Vibrational levels v = 0 to 4 of ²⁶Mg²⁹Si⁻

The ⁴Σ⁻ state of ²⁶Mg²⁹Si⁻, not rotating and with electron spin ignored, is modelled in cm⁻¹ on the whole line by

H = −2.08 d²/dx² + V, V = 6550y² − 400y³ + 100y⁴ − 100y⁵, y = 1 − e⁻ˣ < 1.

Here x = 1.3(r − 2.705) for a bond length r in Å, and the reduced mass 13.699 u gives the kinetic coefficient K = 2.08. V was fitted to CCSD(T)/def2-TZVPPD energies from 2.36 to 3.38 Å (rms error 3 cm⁻¹ about its unrounded minimum) and made to keep a single well outside that range; the rounded numbers define H.

Enclose the eigenvalues E₀ < … < E₄. Could a single Morse curve have these 5 levels? All claims are about this model, not about experiment.

Bounds, including derived ones and any figure marked "at least", are rounded outwards (lower ones down, upper ones up). Unless stated otherwise, widths and differences come from the printed numbers.

A lower bound on E₄ from a trial function needs one on E₅ first. The Morse curve M = 6150y² lies under V, since V − M ≈ 400y² − 400y³ + 100y⁴ − 100y⁵ is never negative for y ≤ 1 (Sturm's theorem). Its levels, 226.2034(v + ½) − 2.08(v + ½)², are lower bounds by the min–max principle: E₀ ≥ 112.5, E₁ ≥ 334.6, E₂ ≥ 552.5, E₃ ≥ 766.2, E₄ ≥ 975.7 and E₅ ≥ 1181.1.

As trial functions take φ_v = exp(−(55.43 − v)x − 56.1e⁻ˣ) L_v^(110.86 − 2v)(112.2e⁻ˣ), with L a Laguerre polynomial. They are the eigenfunctions of a Morse curve close to 6546.2(y − 0.00303)², and their mean energies ε and variances σ² are rational. Kato's inequalities, ε − σ²/(β − ε) ≤ E_v ≤ ε + σ²/(ε − α) for E_(v−1) ≤ α < ε < β ≤ E_(v+1), pass each level's best bound so far to its neighbour. Going down, the first step is 1005.2407 − 33.938/(1181.1 − 1005.2407) for E₄. Going up from E₀ ≤ 116.222, the first step is 345.1541 + 16.00/228.9321 for E₁.

v | ε | σ² | lower | upper
0 | 116.2217 | 8.111 | 116.186 | 116.222
1 | 345.1541 | 16.00 | 345.082 | 345.224
2 | 569.6363 | 14.54 | 569.570 | 569.702
3 | 789.6659 | 16.61 | 789.588 | 789.742
4 | 1005.2407 | 33.938 | 1005.047 | 1005.399

Lehmann's method uses all functions at once: if (H − λ)(H − 1181.1) is negative on a j-dimensional space, at least j levels lie between λ and 1181.1, and as at most 5 lie below that, E_(5−j) > λ. Take exp(−(51.43 + k)x − 56.1e⁻ˣ) for k = 0, …, N − 1, which span φ₀ to φ₄ at N = 5. With Ritz values from above, the widths, in parts per million of the fundamental (229.0 cm⁻¹), are as follows. The first row is the table above, and the others are taken before rounding. Only the first row's time includes optimizing the exponents.

functions | E₀ | E₁ | E₂ | E₃ | E₄ | time
one each | 160 | 620 | 580 | 670 | 1500 | 500 ms
N = 5 | 0.23 | 6.0 | 48 | 160 | 780 | 6 ms
N = 9 | <0.001 | <0.001 | <0.001 | 0.0093 | 3.2 | 9 ms
N = 13 | <0.001 | <0.001 | <0.001 | <0.001 | 0.0023 | 100 ms

Combining the same 5 functions divides the width by 700 for E₀, and by 1.9 for E₄. For v = 1 and 2, ε is provably below E_v (by up to 0.0088), so the mean alone would have been a false upper bound. The best of these enclosures for ²⁶Mg²⁹Si⁻, rounded outwards, are:

v | E_v | E_v − 2E_(v−1) + E_(v−2)
0 | [116.18867, 116.18868] | –
1 | [345.15626, 345.15627] | –
2 | [569.64508, 569.64509] | [−4.47879, −4.47875]
3 | [789.65324, 789.65325] | [−4.48068, −4.48064]
4 | [1005.17930, 1005.17931] | [−4.48212, −4.48208]

A Morse spectrum has equal second differences, so these levels are not one. Extrapolating it from the lowest three gives 6E₂ − 8E₁ + 3E₀ for v = 4. That lies in [1005.18633, 1005.18650], and is too high by at least 0.0070 cm⁻¹.

Gaps and ratios use the printed bounds unless stated. Intermediate decimals and uncertified values are each rounded from full precision.